The octupole polarizability of a Coulomb tail with a modified core, in two dimensions

One particle moves in the 2D continuum with H = −½∇² + V and V = 3/(2r) − 3/(r + 1/4). The positive function ψ = (1 + 4r) exp(−r) solves Hψ = Eψ with E = −1/2, and so is the ground state. For W = r³ cos 3φ, bound α = 2⟨Wψ|(H − E)⁻¹|Wψ⟩/⟨ψ|ψ⟩ from both sides, using only averages in ψ. Bounds are rounded outwards. Widths are taken from the printed bounds; other table entries, intermediate steps and diagnostics use unrounded values.

As an exception, percentages come from the printed numbers.

The density ψ² has ⟨r⁴⟩ = 965/22, ⟨r⁵⟩ = 345/2, ⟨r⁶⟩ = 33705/44, ⟨r⁷⟩ = 41685/11 and ⟨r⁸⟩ = 454545/22. With u = rψ′/ψ, ⟨u²r⁴⟩ = 21105/44, ⟨u²r⁵⟩ = 27405/11 and ⟨u²r⁶⟩ = 310905/22, and by parts ⟨2urᵏ⟩ = −(k + 2)⟨rᵏ⟩. The angular factor Y = cos 3φ has mean square 1/2, and −r²∇²Y = 9Y.

For a trial response Fψ, the energy above E is ½⟨|∇F|²⟩, so Hylleraas's principle reads α ≥ ⟨4FW − |∇F|²⟩. With F = f(r)Y this is (1/2)⟨4fr³ − f′² − 9f²/r²⟩. The best multiple of r³ gives Kirkwood's α ≥ (1/2)×(33705/22)²/(8685/11) = 25245045/16984 ≈ 1486. Adding r⁴ gives the matrix [8685/11, 7245/2; 7245/2, 842625/44] and source v = (33705/22, 83370/11), so f = 386029r³/409272 + 44477r⁴/204636 and α ≥ (1/2)×3092.33 ≈ 1546.1.

From above, take any flow J that carries the induced charge, −∇·(ψ²J) = 2ψ²W. Then ⟨4FW − |∇F|²⟩ = ⟨|J|² − |J − ∇F|²⟩, so α ≤ ⟨|J|²⟩ (Thomson's principle), with no need for a gap. For J = aY r̂ + br∇Y, any a(r) fixes 9b = 2r⁴ + ra′ + (1 + 2u)a, and α ≤ (1/2)⟨a² + 9b²⟩. A purely angular flow gives α ≤ (2/9)⟨r⁸⟩ = 50505/11 ≈ 4592. For a = cr², the bound is (1/18)[909090/11 − 2×(168525/22)c + Bc²], with B = 4×(21105/44) − 18×(965/22) = 12420/11. At c = 3745/552 it is α ≤ 41389915/24288 ≈ 1705. Two terms have B = [12420/11, 56490/11; 56490/11, 1172745/44] and the source 5v, so a = 2.569 r² + 0.9268 r³ and α ≤ 1546.9.

With n terms on each side (powers 3, 4, 5, 6, … in f, and one lower in a):
n | ms | α ≥ | α ≤ | width/α
1 | 1 | 1480 | 1710 | 15%
2 | 2 | 1546.16 | 1546.87 | 0.046%
3 | 6 | 1546.44 | 1546.66 | 0.014%
4 | 9 | 1546.523 | 1546.601 | 0.0050%
6 | 17 | 1546.558 | 1546.574 | 0.0010%
8 | 28 | 1546.5645 | 1546.5682 | 0.00024%
12 | 70 | 1546.56625 | 1546.56665 | 2.6×10⁻⁵%

Before rounding, the width is exactly ⟨|J − ∇F|²⟩. The flow accounts for 71% of it at n = 1 and 43% at n = 2. Kirkwood's value, 25245045/16984, is 3.9% too low. Read backwards with the last row, Unsöld's α ≤ 2⟨W²⟩/Δ limits the gap Δ from E to this channel's spectrum to at most 0.4954. The continuum is 1/2 above E, so the channel holds a bound state.